One electron in BeH₄⁷⁺, with neighbouring nuclei 1.65 bohr apart

Nuclei of charges 4, 1, 1, 1 and 1 are fixed at the apex and then round the base of a square pyramid with all edges 1.65 bohr. In atomic units and in the continuum, an electron has h = −∇²/2 − Σ Zₖ/rₖ. Bound its lowest level E.

Final and intermediate bounds are rounded outwards (lower ones down, upper ones up), with their coefficients rounded in the safe direction and distances between nuclei down. Gaps come from the printed bounds.

1. The united atom. With kinetic shares 1/2, 1/8, 1/8, 1/8, 1/8, h is an average of atoms of charge 8, so E ≥ −8²/2 = −32.

2. A ball around each nucleus. For any vector field F, −∇² ≥ div F − F². Take F outward, of size Z(1 − x²) with x = r/a, in disjoint balls of radius a, and zero outside. In a ball that leaves the potential −W, with W ≤ Z²(1 − x²)²/2 + 2Zx/a + Σ Zₖ/(dₖ − ax), summed over the other nuclei at distances dₖ. That sum is convex, so it lies below its chord. The resulting quartic is convex for x ≥ 0.6, and below that x² − x⁴/2 ≥ 0.82x². Outside the balls the attraction is harmonic, so it peaks on a surface, where it's below W. Hence E ≥ −max W.
Nucleus 1, a = 0.99: the chord runs from 4/1.65 ≤ 2.425 to 4/0.66 ≤ 6.061, so
W ≤ 10.425 + 11.72x − 16x² + 8x⁴ ≤ max(10.425 + 11.72²/(4·13.12), 14.145) ≤ 14.15.
Nuclei 2, 3, 4 and 5, a = 0.66: the chord runs from 6/1.65 + 1/2.333 ≤ 4.065 to 6/0.99 + 1/1.673 ≤ 6.659, so
W ≤ 4.565 + 5.625x − x² + x⁴/2 ≤ max(4.565 + 0.6·5.625 − 0.36·0.82, 9.69) = 9.69.
So E ≥ −14.15.

3. A trial state. Put e^(−s) at nucleus 1, with s = 4r. Its kinetic energy is (1/2)·4², and its potential is 4·v(s), with v = 1/s − (1/s + 1)e^(−2s).
Charge 4 at the centre: v = 1.
Charge 4 at distance 1.65: s = 6.6 and v ≥ 0.15151.
So E ≤ (1/2)·4² − 4·(4 + 4·0.15151) ≤ −10.42.

Result: −14.15 ≤ E ≤ −10.42. Relative to the trial state's total binding, 10.42, the gaps are 207% (united atom) and 35.8% (balls). The nuclei repel by 20/1.65 + 2/(1.65√2) ≥ 12.97, so the total is at least −1.18, above the −8 of separated nuclei.

Second case. Nuclei of charges 4, 1, 1, 1 and 1 are fixed at the apex and then round the base of a square pyramid with all edges 2 bohr.

1. The united atom. As in the last case.

2. A ball around each nucleus.
Nucleus 1, a = 1.2: the chord runs from 4/2 = 2 to 4/0.8 = 5, so
W ≤ 10 + 9.667x − 16x² + 8x⁴ ≤ max(10 + 9.667²/(4·13.12), 11.667) ≤ 11.79.
Nuclei 2, 3, 4 and 5, a = 0.8: the chord runs from 6/2 + 1/2.828 ≤ 3.354 to 6/1.2 + 1/2.028 ≤ 5.494, so
W ≤ 3.854 + 4.64x − x² + x⁴/2 ≤ max(3.854 + 0.6·4.64 − 0.36·0.82, 7.994) ≤ 8.00.
So E ≥ −11.79.

3. A trial state. Put e^(−s) at nucleus 1, with s = 4r. Its kinetic energy is (1/2)·4², and its potential is 4·v(s), with v = 1/s − (1/s + 1)e^(−2s).
Charge 4 at the centre: v = 1.
Charge 4 at distance 2: s = 8 and v ≥ 0.12499.
So E ≤ (1/2)·4² − 4·(4 + 4·0.12499) ≤ −9.99.

Result: −11.79 ≤ E ≤ −9.99. Relative to the trial state's total binding, 9.99, the gaps are 220% (united atom) and 18.0% (balls). The nuclei repel by 20/2 + 2/(2√2) ≥ 10.70, so the total is at least −1.09, above the −8 of separated nuclei.

Third case. Nuclei of charges 4, 1, 1, 1 and 1 are fixed at the apex and then round the base of a square pyramid with all edges 3 bohr.

1. The united atom. As in the last case.

2. A ball around each nucleus.
Nucleus 1, a = 1.8: the chord runs from 4/3 ≤ 1.334 to 4/1.2 ≤ 3.334, so
W ≤ 9.334 + 6.445x − 16x² + 8x⁴ ≤ max(9.334 + 6.445²/(4·13.12), 7.779) ≤ 10.126.
Nuclei 2, 3, 4 and 5, a = 1.2: the chord runs from 6/3 + 1/4.242 ≤ 2.236 to 6/1.8 + 1/3.042 ≤ 3.663, so
W ≤ 2.736 + 3.094x − x² + x⁴/2 ≤ max(2.736 + 0.6·3.094 − 0.36·0.82, 5.33) = 5.33.
So E ≥ −10.126.

3. A trial state. Put e^(−s) at nucleus 1, with s = 4r. Its kinetic energy is (1/2)·4², and its potential is 4·v(s), with v = 1/s − (1/s + 1)e^(−2s).
Charge 4 at the centre: v = 1.
Charge 4 at distance 3: s = 12 and v ≥ 0.083333.
So E ≤ (1/2)·4² − 4·(4 + 4·0.083333) ≤ −9.333.

Result: −10.126 ≤ E ≤ −9.333. Relative to the trial state's total binding, 9.333, the gaps are 243% (united atom) and 8.5% (balls). The nuclei repel by 20/3 + 2/(3√2) ≥ 7.138, so the total is at least −2.988, above the −8 of separated nuclei.